Ten bosons in a tilted double well with attraction: bounds from sums of squares

Ten bosons share two modes, with hopping 12.5, energy offset 5 and on-site interaction U = −1. S_z is half the population difference, and a constant is dropped. On the 11 states of S = 5, with [S_x, S_y] = iS_z,
H = −S_z² − 25 S_x + 5 S_z.
Bound the lowest eigenvalue E.

Bounds are rounded outwards (lower ones down, upper ones up). Gaps and percentages come from the printed numbers, unless stated otherwise.

A coherent state along the unit vector n has ⟨S_x²⟩ = 22.5 n_x² + 2.5, so ⟨H⟩ = −22.5 n_z² − 125 n_x + 25 n_z − 2.5. At n = (√0.9159, 0, −0.29), E ≤ −131.270. At the unrounded minimum the curvatures of ⟨H⟩/S are 17.903 and 26.137, so harmonic fluctuations would lower its −131.2707 by (√26.137 − √17.903)²/4, to −131.4648 (uncertified). With m the projection on the unrounded best n, the states m = 4 and 3 lie 22.0 and 44.8 above m = 5, and |⟨5|H|3⟩| ≈ 3.07. Mixing m ≥ 3 gives E ≤ −131.4802 and m ≥ 1 gives E ≤ −131.4828.

Berezin–Lieb. H is an integral over coherent-state projectors, which resolve the identity, of a function found by S_x → 6 n_x and S_x² → 6·6.5 n_x² − 3. So E is at least that function's minimum on the sphere. The function is −39 n_z² − 150 n_x + 30 n_z + 3. Adding 80.34 (n² − 1) and completing squares, E ≥ 3 − 80.34 − 75²/80.34 − 15²/41.34 ≥ −152.798.

Real squares. Adding 2.4 times the Casimir S_x² + S_y² + S_z² = 30 gives H + 72 = 2.4 S_x² + 2.4 S_y² + 1.4 S_z² − 25 S_x + 5 S_z. Completing each square, E ≥ −72 − 12.5²/2.4 − 2.5²/1.4 ≥ −141.569. Equality would need the sharp values S_x ≈ 5.21, S_y = 0 and S_z ≈ −1.79, against ΔS_y ΔS_z ≥ |⟨S_x⟩|/2 ≈ 2.605.

Complex squares are positive too, and bring in the commutators:
A = 2.434 S_x − 0.886 iS_y − 11.63, A†A = 5.924356 S_x² + 0.784996 S_y² − 56.61484 S_x + 2.156524 S_z + 135.2569,
B = 1.434 S_z − 1.74 iS_y + 2.057, B†B = 3.0276 S_y² + 2.056356 S_z² − 2.49516 S_x + 5.899476 S_z + 4.231249.
With 2.434 times the Casimir,
H + 73.02 = 2.434 S_x² + 2.434 S_y² + 1.434 S_z² − 25 S_x + 5 S_z = A†A/2.434 + B†B/1.434 + r S_y² − 11.63²/2.434 − 2.057²/1.434,
where r = 2.434 − 0.886²/2.434 − 1.74²/1.434 ≈ 0.00019 > 0. So E ≥ −73.02 − 11.63²/2.434 − 2.057²/1.434 ≥ −131.541.

Diagonalization gives E ≤ −131.482857, which is about 0.212 below the best coherent state's −131.2707. Gaps are shares of that 0.212. The ground state's unrounded moments give ⟨A†A/2.434⟩ ≈ 0.042, ⟨B†B/1.434⟩ ≈ 0.015 and ⟨r S_y²⟩ ≈ 0.00039. The harmonic estimate is too high by 8.5%. The best sums of squares of polynomials of degree d in the spin give these bounds, beside the (uncertified) moments of their dual solutions. Each row has its own certificate, which isn't printed, so d = 1 can beat the rounded squares above.
d | operators | E ≥ | gap | ⟨S_x²⟩ | ⟨S_y²⟩ | ⟨S_z²⟩ | ⟨S_x⟩ | ⟨S_z⟩ | time
1 | 4 | −131.540085 | 27% | 23.08 | 1.97 | 4.95 | 4.78 | −1.43 | 20 ms
2 | 9 | −131.482858 | 0.00047% | 23.10 | 2.07 | 4.83 | 4.78 | −1.44 | 50 ms
exact | – | −131.482858 | – | 23.10 | 2.07 | 4.83 | 4.78 | −1.44 | –

For other spins, with the linear terms multiplied by S/5, the energy, that scale and each method's gap are below. The row S = 5 uses the figures above, and the others unrounded ones.
S | E ≤ | scale | Berezin–Lieb | real squares | d = 1 | d = 2
5/2 | −33.484 | 0.0927 | 11447% | 5191% | 62% | ≤0.01%
5 | −131.482 | 0.212 | 10054% | 4758% | 27% | 0.00047%
10 | −520.970 | 0.451 | 9496% | 4590% | 13% | ≤0.01%
20 | −2073.914 | 0.928 | 9250% | 4522% | 6.1% | ≤0.01%